Covering a molecule with small reduced density matrices: 8 electrons in 7 orbitals of the cation N[CH+]N with its N1–C–N3–H7 dihedral at 150°

The cation CH₅N₂⁺ (SMILES N[CH+]N, with its heavy atoms numbered from the left), turned about its C–N3 bond so that the dihedral N1–C–N3–H7 is 150° (from 180°). Bond lengths in Å: N1–C, C–N3 1.30; N3–H8 1.01. We keep 8 electrons in 7 localized RHF/6-31G* orbitals, and freeze the other 16. Filled in the mean field: 1 = σ(C–N3), 2 = σ(N3–H8), 3 = π(N1–C), 4 = π(C–N3). Empty: 5 = π*(N1–C–N3), 6 = σ*(N3–H8), 7 = σ*(C–N3).

H = Σ h_pq E_pq + ½ Σ (pq|rs)(E_pq E_rs − δ_qr E_ps), where E_pq = a_p†a_q + b_p†b_q, and a and b annihilate up and down electrons. Our bounds are for this finite model, defined by these rounded integrals, with h_pq = h_qp, (pq|rs) = (qp|rs) = (rs|pq) and all others zero. Repulsion integrals under 15 were replaced by their mean field. All energies are in millihartree.
h11 = −4790, h22 = −4268, h33 = −2915, h44 = −3930, h55 = −3127, h66 = −3057, h77 = −3398, h12 = −200, h13 = −2, h16 = −57, h17 = 333, h23 = −14, h24 = −6, h25 = −31, h26 = −549, h27 = 50, h34 = −108, h35 = 255, h45 = −250, h56 = 48, h57 = 5, h67 = 41
(11|11) = 830, (11|22) = 486, (11|33) = 318, (11|44) = 582, (11|55) = 496, (11|66) = 446, (11|77) = 732, (22|22) = 775, (22|33) = 227, (22|44) = 527, (22|55) = 335, (22|66) = 682, (22|77) = 477, (33|33) = 576, (33|44) = 261, (33|55) = 426, (33|66) = 214, (33|77) = 335, (44|44) = 589, (44|55) = 404, (44|66) = 473, (44|77) = 549, (55|55) = 517, (55|66) = 307, (55|77) = 509, (66|66) = 673, (66|77) = 438, (77|77) = 708
(12|12) = 21, (14|14) = 66, (15|15) = 22, (16|16) = 20, (17|17) = 164, (24|24) = 42, (26|26) = 167, (27|27) = 23, (35|35) = 96, (45|45) = 78, (46|46) = 20, (47|47) = 30, (57|57) = 37, (67|67) = 20
(11|17) = −46, (11|26) = 124, (11|27) = −32, (11|34) = 19, (11|35) = −84, (11|45) = 27, (22|12) = 29, (22|16) = 28, (22|17) = −113, (22|25) = 31, (22|26) = 60, (22|35) = −40, (22|45) = 108, (33|17) = 50, (33|26) = 17, (33|35) = 93, (33|45) = −58, (44|12) = 16, (44|17) = −97, (44|26) = 123, (44|35) = −59, (44|45) = 93, (44|67) = 15, (55|17) = 55, (55|26) = 61, (55|27) = −20, (55|34) = 22, (55|35) = −45, (55|45) = −46, (66|12) = 16, (66|16) = 22, (66|17) = −105, (66|25) = 24, (66|35) = −34, (66|45) = 93, (77|17) = −27, (77|26) = 124, (77|27) = −24, (77|34) = 19, (77|35) = −84, (77|45) = 19
(12|16) = 17, (12|17) = −15, (12|27) = −15, (14|24) = 24, (14|47) = −21, (14|57) = −36, (15|47) = −19, (15|57) = 17, (16|67) = −17, (17|26) = −53, (17|34) = 21, (17|35) = −17, (17|45) = −86, (24|25) = 19, (24|46) = 23, (26|45) = 40, (27|67) = 17, (34|35) = −22, (34|45) = −17

We want to raise a lower bound on the energy E of the lowest singlet by treating small clusters of orbitals exactly. Which clusters should they be, and how much does it matter that they agree where they overlap? The variational 2-RDM (two-electron reduced density matrix) lower bound, or bootstrap, is a semidefinite program. Its unknowns are the one- and two-body moments (expectation values), and it minimizes ⟨H⟩ under conditions that the true state meets. The moments that it finds, the minimizer, need not be those of any state. They can be taken real, and averaged over spin rotations. We start with the sum rules ⟨N⟩ = 8, ⟨E_pq N⟩ = 8⟨E_pq⟩ and ⟨S²⟩ = 0, and with ⟨O†O⟩ ≥ 0 for every O that removes two electrons (the P condition), adds two (Q) or moves one (G). At each step we try several further conditions, and keep the cheapest that gains at least two thirds as much as the best.

For orbital 1, say, α1 = a1†a1, β1 = b1†b1, α1′ = 1 − α1, n1 = E11, m1 = 2 − n1, S1 is its spin, and z1, s1 and d1 project on zero, single and double occupation. A configuration lists the number of electrons in each orbital. The upper bound comes from a truncated configuration-interaction (CI) trial state, here multireference CISD (up to two electrons moved from 2222000, 2202200 or 2022020), at −19747.612. Its main configurations, with their weights rounded down, are 2222000 96.3%, 2202200 0.86%, 2022020 0.66%, 1221101 0.55%, 2220200 0.47%, 0222002 0.31%. We build several such states with the help of full CI, which is affordable here, and pick one with a small error. Full CI also guides the search, by showing how much is left to gain. Numbers are computed in floating point unless they are called proved. Proved bounds are rounded outwards. Unproved energies and gains can be off by 1 in their last digit, as we round them so that they add up. Working uses the printed numbers, an expectation value given without working uses the unrounded moments, and a 0 may be a small number rounded.

Step 1. P, Q and G give −19752.216, which leaves a gap of 4.604. We show a few of the moments, rounded, in units of 10⁻⁴. We mostly pick ones that differ a lot from the trial state's, or that a test below depends on.
moment | meaning | trial state | minimizer
m1n5 | holes in σ(C–N3) times electrons in π*(N1–C–N3) | 65 | 121
m1n7 | holes in σ(C–N3) times electrons in σ*(C–N3) | 197 | 238
m2n6 | holes in σ(N3–H8) times electrons in σ*(N3–H8) | 302 | 340
m3n6 | holes in π(N1–C) times electrons in σ*(N3–H8) | 4 | 152
n5n6 | electrons in π*(N1–C–N3) times electrons in σ*(N3–H8) | 21 | 209
E54² | a pair from π(C–N3) to π*(N1–C–N3) | −1363 | −1601
E51E74 | electrons from σ(C–N3) to π*(N1–C–N3) and from π(C–N3) to σ*(C–N3) | −267 | −143
Against the trial state, the minimizer changes the terms of H that move no electrons by +8.54. Among the others, it saves most on moving a pair from π(C–N3) to π*(N1–C–N3) (−1.86), then two electrons from σ(C–N3) and π(C–N3) to π*(N1–C–N3) and σ*(C–N3) (−1.80), then an electron from π(C–N3) to π*(N1–C–N3) (−1.33).
With K = n5 + n6 + n7 electrons excited, ⟨K(K − 1)⟩/⟨K⟩ would be 1 for double excitations alone. It is 0.98 in the trial state and 1.76 in the minimizer, whose excitations come in larger bunches.

Erdahl's T1 condition is ⟨O†O + OO†⟩ ≥ 0 for any sum O of products of three annihilators. The three-body terms cancel. T2 is like T1, but for products of a creator followed by two annihilators. The negative eigenvalues of the whole T1 matrix, over spin orbitals, add up to −1017 in those units, with most weight on products of the orbitals 246 (10%), 157 (10%), 457 (8%) and 126 (6%). Those of T2 add up to −5414, led by 5†26 (3%), 7†26 (3%), 6†57 (2%) and 6†17 (2%).

To find the numbered tests, we scan thousands of simple inequalities at the minimizer, and pick a few that it breaks, favouring short ones with a large estimated gain.

(1) This tests the amplitude for moving an electron from σ(N3–H8) to σ*(C–N3) with the T1 operators u = a1a5a7 and v = a1a2a5, writing (u,v) for ⟨u†v + vu†⟩.
(u,u) = ⟨α1α5α7 + α1′α5′α7′⟩ = ⟨½ m1 − ¼ m1n5 − ¼ m1n7 + ¼ n5n7 + ⅓ S1·S5 + ⅓ S1·S7 + ⅓ S5·S7⟩ = ½(155) − ¼(121) − ¼(238) + ¼(97) + ⅓(19) + ⅓(−48) + ⅓(−28) = −7, which is already impossible
(v,v) = ⟨α1α2α5 + α1′α2′α5′⟩ = ⟨½ n5 + ¼ m1m2 − ¼ m1n5 − ¼ m2n5 + ⅓ S1·S2 + ⅓ S1·S5 + ⅓ S2·S5⟩ = ½(471) + ¼(47) − ¼(121) − ¼(138) + ⅓(1) + ⅓(19) + ⅓(2) ≈ 190
(u,v) = ⟨a7†a2α1′ − a7†a2α5⟩ = ⟨⅙ E72m1 − ⅙ E72n5 + ⅙ E71E12 + ⅙ E52E75⟩ = ⅙(2) − ⅙(125) + ⅙(5) + ⅙(−70) ≈ −31
For O = 9u + v, (O,O) = 81(−7) + 190 + 18(−31) = −935, which is impossible. The trial state gives 197.

(2) An odd number of electrons in σ(N3–H8), π*(N1–C–N3) and σ*(N3–H8) leaves a net spin. With Y = m2 + n5 − n6 − 1 and T = S2 + S5 + S6, Y + 2Tz is odd, so its square is at least 1, and averaging over rotations gives 3Y² + 4T² ≥ 3.
⟨Y²⟩ = ⟨1 − m2 − n5 + 3 n6 + 2 z2 + 2 d5 + 2 d6 + 2 m2n5 − 2 m2n6 − 2 n5n6⟩ = 10000 − 182 − 471 + 3(197) + 2(79) + 2(172) + 2(84) + 2(138) − 2(340) − 2(209) = 9786
⟨T²⟩ = ⟨¾ s2 + ¾ s5 + ¾ s6 + 2 S2·S5 + 2 S2·S6 + 2 S5·S6⟩ = ¾(24) + ¾(128) + ¾(29) + 2(2) + 2(−16) + 2(−13) ≈ 82
⟨3Y² + 4T² − 3⟩ = 3(9786) + 4(82) − 30000 = −314, which is impossible. The trial state gives 52.

We can ask that a few orbitals have a positive reduced density matrix, with only the electron numbers and spins that the other orbitals can complete. Its higher moments are new unknowns, shared with any other condition on those orbitals.
A condition's cost is its number of Lagrange multipliers: one for an equation or inequality, and r(r + 1)/2 for each spin block with r rows, which makes 3724 for P, Q and G. Its least eigenvalue is that of its matrix at the current minimizer, in the moments' units, with a row for each distinct product of operators. Its gain is the rise in the bound when we add it and solve again. A density matrix has a row for each allowed state. Higher moments are chosen to make the least eigenvalue as large as possible, even where kept conditions share them.
We rank the small sets of orbitals by an estimate of their gain, and try the leading ones and a few others. Once we have kept two sets of four orbitals, we rank only sets of three, and try a set of four only if a test points to it or it was a runner-up in the last step.
condition | cost | least eigenvalue | gain
density matrix of {1,6,7} | 105 | −2.0 | 0.399
density matrix of {2,4,7} | 105 | −0.52 | 0.024
density matrix of {2,5,6} | 105 | −1.8 | 0.459
density matrix of {2,6,7} | 105 | −2.1 | 0.462
density matrix of {1,2,5,7} | 902 | −0.40 | 0.941
density matrix of {1,4,5,7} | 902 | −0.44 | 0.905
density matrix of {1,4,6,7} | 902 | −0.67 | 0.924
We keep the density matrix of {1,2,5,7}, and the gap falls to 3.663.

T2′ extends T2 by letting each of its two squares add its own single annihilators, on any of the same orbitals, to O. Braces limit O to some orbitals. Doublet or quartet limits O to that spin. An independent density matrix keeps its higher moments to itself, which matters only if it has two or more orbitals in common with another. Three-positivity is ⟨O†O⟩ ≥ 0 for every O with terms of degree one and three, with the three-body moments as new unknowns.
How much of that density matrix was needed? Each of these follows from it, and is tried in its place.
condition | cost | least eigenvalue | gain | part of its gain
T1 on {1,2,5,7} | 220 | −14 | 0.371 | 39%
quartet T2 on {1,2,5,7} | 300 | −11 | 0.413 | 44%
density matrices of {1,2,5}, {1,2,7}, {1,5,7} and {2,5,7} | 420 | −0.61 | 0.487 | 52%
independent density matrices of {1,2,5}, {1,2,7}, {1,5,7} and {2,5,7} | 420 | – | 0.388 | 41%
T2′ on {1,2,5,7} | 2928 | −16 | 0.565 | 60%
T1 on {1,2,5,7} plus T2′ on {1,2,5,7} | 3148 | – | 0.584 | 62%
three-positivity on {1,2,5,7} | 5732 | −12 | 0.814 | 87%

Step 2.
moment | meaning | trial state | minimizer
m2n6 | holes in σ(N3–H8) times electrons in σ*(N3–H8) | 302 | 333
m3n6 | holes in π(N1–C) times electrons in σ*(N3–H8) | 4 | 190
m4n6 | holes in π(C–N3) times electrons in σ*(N3–H8) | 22 | 91
n5n6 | electrons in π*(N1–C–N3) times electrons in σ*(N3–H8) | 21 | 227
E54² | a pair from π(C–N3) to π*(N1–C–N3) | −1363 | −1575
⟨K(K − 1)⟩/⟨K⟩ is 1.72, against 0.98 in the trial state.

(3) This tests the amplitude for moving an electron from σ*(N3–H8) to σ*(C–N3) with the T1 operators u = a2b4a6 and v = a2b4a7.
(u,u) = ⟨α2β4α6 + α2′β4′α6′⟩ = ⟨½ n6 + ¼ m2m4 − ¼ m2n6 − ¼ m4n6 − ⅓ S2·S4 + ⅓ S2·S6 − ⅓ S4·S6⟩ = ½(191) + ¼(50) − ¼(333) − ¼(91) − ⅓(2) + ⅓(−17) − ⅓(1) ≈ −4.7, which is already impossible
(v,v) = ⟨α2β4α7 + α2′β4′α7′⟩ = ⟨½ n7 + ¼ m2m4 − ¼ m2n7 − ¼ m4n7 − ⅓ S2·S4 + ⅓ S2·S7 − ⅓ S4·S7⟩ = ½(166) + ¼(50) − ¼(49) − ¼(117) − ⅓(2) + ⅓(−2) − ⅓(19) ≈ 46
(u,v) = ⟨a7†a6 − a7†a6α2′ − a7†a6β4′⟩ = ⟨½ E76 − ⅙ E76m2 − ⅓ E76m4 − ⅙ E72E26 + ⅙ E74E46⟩ = ½(−10) − ⅙(4) − ⅓(34) − ⅙(3) + ⅙(7) ≈ −16.3
For O = 5u + v, (O,O) = 25(−4.7) + 46 + 10(−16.3) = −234.5, which is impossible. The trial state gives 73.

(4) An odd number of electrons in σ(N3–H8), π(C–N3) and σ*(N3–H8) leaves a net spin. With Y = m2 + m4 − n6 − 1 and T = S2 − S4 + S6, Y + 2Tz is odd, so 3Y² + 4T² ≥ 3.
⟨Y²⟩ = ⟨1 − m2 − m4 + 3 n6 + 2 z2 + 2 z4 + 2 d6 + 2 m2m4 − 2 m2n6 − 2 m4n6⟩ = 10000 − 180 − 260 + 3(191) + 2(76) + 2(84) + 2(82) + 2(50) − 2(333) − 2(91) = 9869
⟨T²⟩ = ⟨¾ s2 + ¾ s4 + ¾ s6 − 2 S2·S4 + 2 S2·S6 − 2 S4·S6⟩ = ¾(27) + ¾(93) + ¾(27) − 2(2) + 2(−17) − 2(1) ≈ 70
⟨3Y² + 4T² − 3⟩ = 3(9869) + 4(70) − 30000 = −113, which is impossible. The trial state gives 29.2.

condition | cost | least eigenvalue | gain if independent | gain
density matrix of {2,4,6} | 105 | −0.62 | – | 0.116
density matrix of {2,4,7} | 105 | −0.08 | 0.000 | 0.001
density matrix of {2,5,6} | 105 | −2.2 | 0.394 | 0.412
density matrix of {3,4,5} | 105 | −1.1 | – | 0.281
density matrix of {3,5,6} | 105 | −3.0 | – | 0.212
density matrix of {2,4,5,6} | 902 | −0.90 | 0.746 | 0.756
density matrix of {2,4,6,7} | 902 | −0.49 | 0.502 | 0.510
density matrix of {2,5,6,7} | 902 | −0.87 | 0.872 | 0.963
We keep the density matrix of {2,5,6,7}, and the gap falls to 2.700.

Step 3. The unit is now 10⁻⁵.
moment | meaning | trial state | minimizer
m1n7 | holes in σ(C–N3) times electrons in σ*(C–N3) | 1968 | 2230
m3n6 | holes in π(N1–C) times electrons in σ*(N3–H8) | 44 | 466
m4n7 | holes in π(C–N3) times electrons in σ*(C–N3) | 673 | 1064
n5n6 | electrons in π*(N1–C–N3) times electrons in σ*(N3–H8) | 213 | 678
E71E54 | electrons from σ(C–N3) to σ*(C–N3) and from π(C–N3) to π*(N1–C–N3) | 13957 | 14588
⟨K(K − 1)⟩/⟨K⟩ is 1.24, against 0.98 in the trial state.

The negative eigenvalues of T1 add up to −2768, led by 147 (12%), 246 (11%), 457 (8%) and 356 (8%). Those of T2 add up to −13954, led by 4†35 (4%), 4†45 (3%), 3†45 (3%) and 5†47 (3%).

(5) This tests the amplitude for moving an electron from π(N1–C) to π(C–N3) with the T1 operators u = a1b4a7, v = a1b3a7 and w = b1a4a7.
(u,u) = ⟨α1β4α7 + α1′β4′α7′⟩ = ⟨½ n7 + ¼ m1m4 − ¼ m1n7 − ¼ m4n7 − ⅓ S1·S4 + ⅓ S1·S7 − ⅓ S4·S7⟩ = 20
(v,v) = ⟨α1β3α7 + α1′β3′α7′⟩ = ⟨½ n7 + ¼ m1m3 − ¼ m1n7 − ¼ m3n7 − ⅓ S1·S3 + ⅓ S1·S7 − ⅓ S3·S7⟩ = 58
(w,w) = ⟨β1α4α7 + β1′α4′α7′⟩ = ⟨½ n7 + ¼ m1m4 − ¼ m1n7 − ¼ m4n7 − ⅓ S1·S4 − ⅓ S1·S7 + ⅓ S4·S7⟩ = 461
(u,v) = ⟨−b4†b3α1′ + b4†b3α7⟩ = ⟨−⅓ E43m1 + ⅓ E43n7 + ⅙ E41E13 + ⅙ E73E47⟩ = −54
(u,w) = ⟨−a1†b4†b1a4⟩ = ⟨⅔ S1·S4⟩ = −145
(v,w) = ⟨−a4†b1†b3a1⟩ = ⟨⅙ E43m1 − ⅓ E41E13⟩ = −12
For O = 3u + 2v + w, (O,O) = 9(20) + 4(58) + 461 + 12(−54) + 6(−145) + 4(−12) = −693, which is impossible. The trial state gives 322.

condition | cost | least eigenvalue | gain if independent | gain
density matrix of {1,2,6} | 105 | −1.2 | 0.015 | 0.028
density matrix of {1,3,4} | 105 | −1.4 | – | 0.004
density matrix of {3,4,5} | 105 | −6.6 | – | 0.071
density matrix of {4,5,7} | 105 | −4.1 | 0.028 | 0.030
density matrix of {1,3,4,7} | 902 | −1.9 | 0.147 | 0.210
density matrix of {2,4,5,6} | 902 | −2.4 | 0.135 | 0.220
We keep the density matrix of {2,4,5,6}, and the gap falls to 2.480.

Step 4. The unit is now 10⁻⁴.
moment | meaning | trial state | minimizer
m4 | holes in π(C–N3) | 208 | 243
n5 | electrons in π*(N1–C–N3) | 390 | 428
m1n7 | holes in σ(C–N3) times electrons in σ*(C–N3) | 197 | 222
m4n7 | holes in π(C–N3) times electrons in σ*(C–N3) | 67 | 104
E71E54 | electrons from σ(C–N3) to σ*(C–N3) and from π(C–N3) to π*(N1–C–N3) | 1396 | 1453
Against the trial state, the minimizer changes the terms of H that move no electrons by +5.92. Among the others, it saves most on moving two electrons from σ(C–N3) and π(C–N3) to π*(N1–C–N3) and σ*(C–N3) (−1.17), then a pair from π(C–N3) to π*(N1–C–N3) (−1.08), then a pair from σ(C–N3) to σ*(C–N3) (−0.95).
⟨K(K − 1)⟩/⟨K⟩ is 1.17, against 0.98 in the trial state.

(6) This tests the amplitude for moving an electron from π(N1–C) to π(C–N3) with the T1 operators u = a1b4a7, v = a1b3a7 and w = b1a4a7.
(u,u) = ⟨α1β4α7 + α1′β4′α7′⟩ = ⟨½ n7 + ¼ m1m4 − ¼ m1n7 − ¼ m4n7 − ⅓ S1·S4 + ⅓ S1·S7 − ⅓ S4·S7⟩ = 2
(v,v) = ⟨α1β3α7 + α1′β3′α7′⟩ = ⟨½ n7 + ¼ m1m3 − ¼ m1n7 − ¼ m3n7 − ⅓ S1·S3 + ⅓ S1·S7 − ⅓ S3·S7⟩ = 6
(w,w) = ⟨β1α4α7 + β1′α4′α7′⟩ = ⟨½ n7 + ¼ m1m4 − ¼ m1n7 − ¼ m4n7 − ⅓ S1·S4 − ⅓ S1·S7 + ⅓ S4·S7⟩ = 46
(u,v) = ⟨−b4†b3α1′ + b4†b3α7⟩ = ⟨−⅓ E43m1 + ⅓ E43n7 + ⅙ E41E13 + ⅙ E73E47⟩ = −5
(u,w) = ⟨−a1†b4†b1a4⟩ = ⟨⅔ S1·S4⟩ = −14
(v,w) = ⟨−a4†b1†b3a1⟩ = ⟨⅙ E43m1 − ⅓ E41E13⟩ = −1
For O = 3u + v + w, (O,O) = 9(2) + 6 + 46 + 6(−5) + 6(−14) + 2(−1) = −46, which is impossible. The trial state gives 17.9.

condition | cost | least eigenvalue | gain if independent | gain
density matrix of {1,2,4} | 105 | 0.26 | 0.000 | 0.000
density matrix of {1,2,6} | 105 | −0.11 | 0.016 | 0.027
density matrix of {3,4,5} | 105 | −0.52 | 0.079 | 0.093
density matrix of {4,5,7} | 105 | −0.35 | 0.030 | 0.037
density matrix of {1,3,4,7} | 902 | −0.19 | 0.134 | 0.197
We keep the density matrix of {1,3,4,7}, and the gap falls to 2.283.

In one more step we solve with 5 conditions, but the one that we would keep narrows the gap by only 2%. We stop without it.

These four additions cost 3608. Leaving out each addition in turn would lose 0.471, 0.411, 0.207 and 0.197. For comparison, P, Q and G would leave 2.904 with the density matrices of all triples at a cost of 3675, or 2.000 with all of T1 at a cost of 6958, or 1.031 with all of T2′ at a cost of 74781.

For the conditions that we kept, the Lagrange multipliers write H as a constant plus terms with nonnegative expectation values (a sum-of-squares certificate, too long to print). Rounding them and the trial state, checking in exact arithmetic and rounding the result outwards proves −19749.897 ≤ E ≤ −19747.612.
Evaluating the certificate in the trial state shows where the remaining gap is, rounded so as to add up: 0.072 in P, 0.260 in Q, 1.488 in G, 0.105 in the density matrix of {1,2,5,7}, 0.145 in the density matrix of {2,5,6,7}, 0.124 in the density matrix of {2,4,5,6} and 0.089 in the density matrix of {1,3,4,7}. Full CI gives −19748.530, so 0.918 of the gap is the trial state's own error.